Width of the first band of the optical superlattice −4 cos 4x − 4 cos 6x + 5 cos 8x

An atom on the infinite line has H = −d²/dx² + V with V = −4 cos 4x − 4 cos 6x + 5 cos 8x, of period π, in recoil units. Bound the width of band 1, counting the lowest as 1.

Bounds are rounded outwards (lower ones down, upper ones up). Percentages, and bounds on the width for this V, come from the printed numbers.

V is even, so by Floquet theory gap n lies between the levels aₙ and bₙ that grow out of cos nx and sin nx. Band 1 runs from a₀ to min(a₁, b₁), and bounding all three as below shows that these are a₀ and a₁. Subdividing the period proves V ≥ v = −7.83, against −13 from the amplitudes alone.

a₀ is the lowest level among 1, cos 2x, cos 4x, …, where
V × 1 = −4 cos 4x − 4 cos 6x + 5 cos 8x
V cos 2x = −2 cos 2x − 2 cos 4x + 0.5 cos 6x − 2 cos 8x + 2.5 cos 10x
V cos 4x = −2 − 2 cos 2x + 2.5 cos 4x − 2 cos 8x − 2 cos 10x + 2.5 cos 12x
V cos 6x = −2 + 0.5 cos 2x − 2 cos 10x − 2 cos 12x + 2.5 cos 14x
V cos 8x = 2.5 − 2 cos 2x − 2 cos 4x − 2 cos 12x − 2 cos 14x + 2.5 cos 16x
Twice the mean of f(H − E)g, for f and g up to cos 8x, is the matrix

  [−2E, 0, −4, −4, 5]
  [0, 2 − E, −2, 0.5, −2]
  [−4, −2, 18.5 − E, 0, −2]
  [−4, 0.5, 0, 36 − E, 0]
  [5, −2, −2, 0, 64 − E]

At E = −0.8028 its pivots in Gaussian elimination (exact in sign) are 1.61, 2.80, 7.91, 15.1 and −0.00649. As one is negative, min–max gives a₀ < −0.8028. On the omitted waves H − E ≥ q² + v − E, where q ≥ 10 is the wave number. So the Schur complement is at least the matrix minus Σ uuᵀ/(q² + v − E), with u each wave's column of couplings. For the lower bound take E = −0.805:

omitted | u | denominator
cos 10x | (0, 2.5, −2, −2, 0) | 100 − 7.83 + 0.805 = 92.975
cos 12x | (0, 0, 2.5, −2, −2) | 144 − 7.83 + 0.805 = 136.975
cos 14x | (0, 0, 0, 2.5, −2) | 196 − 7.83 + 0.805 = 188.975
cos 16x | (0, 0, 0, 0, 2.5) | 256 − 7.83 + 0.805 = 248.975

The entries that change are
(2, 2): 2.805 − 6.25/92.975 ≈ 2.73778
(2, 3): −2 + 5/92.975 ≈ −1.94622
(2, 4): 0.5 + 5/92.975 ≈ 0.55378
(3, 3): 19.305 − 4/92.975 − 6.25/136.975 ≈ 19.21635
(3, 4): 0 − 4/92.975 + 5/136.975 ≈ −0.00652
(3, 5): −2 + 5/136.975 ≈ −1.96350
(4, 4): 36.805 − 4/92.975 − 4/136.975 − 6.25/188.975 ≈ 36.69970
(4, 5): 0 − 4/136.975 + 5/188.975 ≈ −0.00274
(5, 5): 64.805 − 4/136.975 − 4/188.975 − 6.25/248.975 ≈ 64.72953

The pivots become 1.61, 2.74, 7.89, 15.1 and 0.0101. As none is negative, a₀ ≥ −0.805.

a₁ is the lowest level among cos x, cos 3x, cos 5x, …, where
V cos x = −2 cos 3x − 4 cos 5x + 0.5 cos 7x + 2.5 cos 9x
V cos 3x = −2 cos x − 2 cos 3x + 2.5 cos 5x − 2 cos 7x − 2 cos 9x + 2.5 cos 11x
V cos 5x = −4 cos x + 2.5 cos 3x − 2 cos 9x − 2 cos 11x + 2.5 cos 13x
V cos 7x = 0.5 cos x − 2 cos 3x − 2 cos 11x − 2 cos 13x + 2.5 cos 15x
V cos 9x = 2.5 cos x − 2 cos 3x − 2 cos 5x − 2 cos 13x − 2 cos 15x + 2.5 cos 17x
Up to cos 9x the matrix is

  [1 − E, −2, −4, 0.5, 2.5]
  [−2, 7 − E, 2.5, −2, −2]
  [−4, 2.5, 25 − E, 0, −2]
  [0.5, −2, 0, 49 − E, 0]
  [2.5, −2, −2, 0, 81 − E]

At E = −0.0536 its pivots are 1.05, 3.26, 1.90, 48.4 and −0.213. As one is negative, a₁ < −0.0536. For the lower bound take E = −0.0554:

omitted | u | denominator
cos 11x | (0, 2.5, −2, −2, 0) | 121 − 7.83 + 0.0554 = 113.2254
cos 13x | (0, 0, 2.5, −2, −2) | 169 − 7.83 + 0.0554 = 161.2254
cos 15x | (0, 0, 0, 2.5, −2) | 225 − 7.83 + 0.0554 = 217.2254
cos 17x | (0, 0, 0, 0, 2.5) | 289 − 7.83 + 0.0554 = 281.2254

The entries that change are
(2, 2): 7.0554 − 6.25/113.2254 ≈ 7.00020
(2, 3): 2.5 + 5/113.2254 ≈ 2.54416
(2, 4): −2 + 5/113.2254 ≈ −1.95584
(3, 3): 25.0554 − 4/113.2254 − 6.25/161.2254 ≈ 24.98131
(3, 4): 0 − 4/113.2254 + 5/161.2254 ≈ −0.00432
(3, 5): −2 + 5/161.2254 ≈ −1.96899
(4, 4): 49.0554 − 4/113.2254 − 4/161.2254 − 6.25/217.2254 ≈ 48.96649
(4, 5): 0 − 4/161.2254 + 5/217.2254 ≈ −0.00179
(5, 5): 81.0554 − 4/161.2254 − 4/217.2254 − 6.25/281.2254 ≈ 80.98995

The pivots become 1.06, 3.21, 1.92, 48.4 and 0.148. As none is negative, a₁ ≥ −0.0554.

So 0.7474 ≤ a₁ − a₀ ≤ 0.7514. With other numbers of waves in each sector:

waves | a₀ | a₁ | uncertainty/width | time
1 | [−3.9, 0.1] | [−1.5, 1.1] | 880% | 3 ms
2 | [−1.4, 0.1] | [−0.28, 0.40] | 291% | 3 ms
3 | [−0.88, −0.46] | [−0.059, −0.017] | 62% | 2 ms
4 | [−0.83, −0.66] | [−0.059, −0.017] | 28% | 3 ms
5 | [−0.8050, −0.8028] | [−0.0554, −0.0536] | 0.53% | 2 ms
6 | [−0.8049, −0.8037] | [−0.05529, −0.05441] | 0.28% | 2 ms
7 | [−0.80485, −0.80438] | [−0.055243, −0.055226] | 0.065% | 3 ms
8 | [−0.804829, −0.804769] | [−0.0552425, −0.0552356] | 0.0089% | 2 ms
9 | [−0.80482715, −0.80482639] | [−0.05524229, −0.05524220] | 0.00011% | 3 ms

The width therefore lies in [0.74958410, 0.74958495], about 75% of the free value 1 − 0.

A band's Wannier function is centred on x = 0 if its two edges have the same parity, and on π/2 otherwise (Kohn, Zak). Certified with up to 24 waves, and rounded outwards:

band | bottom | top | centre
1 | a₀ ≥ −0.81 | a₁ ≤ −0.05 | 0
2 | b₁ ≥ 0.16 | a₂ ≤ 1.64 | π/2
3 | b₂ ≥ 4.77 | a₃ ≤ 6.74 | π/2

Changing one amplitude:

amplitude of cos 8x | width of band 1
−5 | [0.282, 0.283]
0 | [0.482, 0.483]
2.5 | [0.608, 0.609]
5 | [0.749, 0.750]
10 | [0.674, 0.675]
15 | [0.462, 0.463]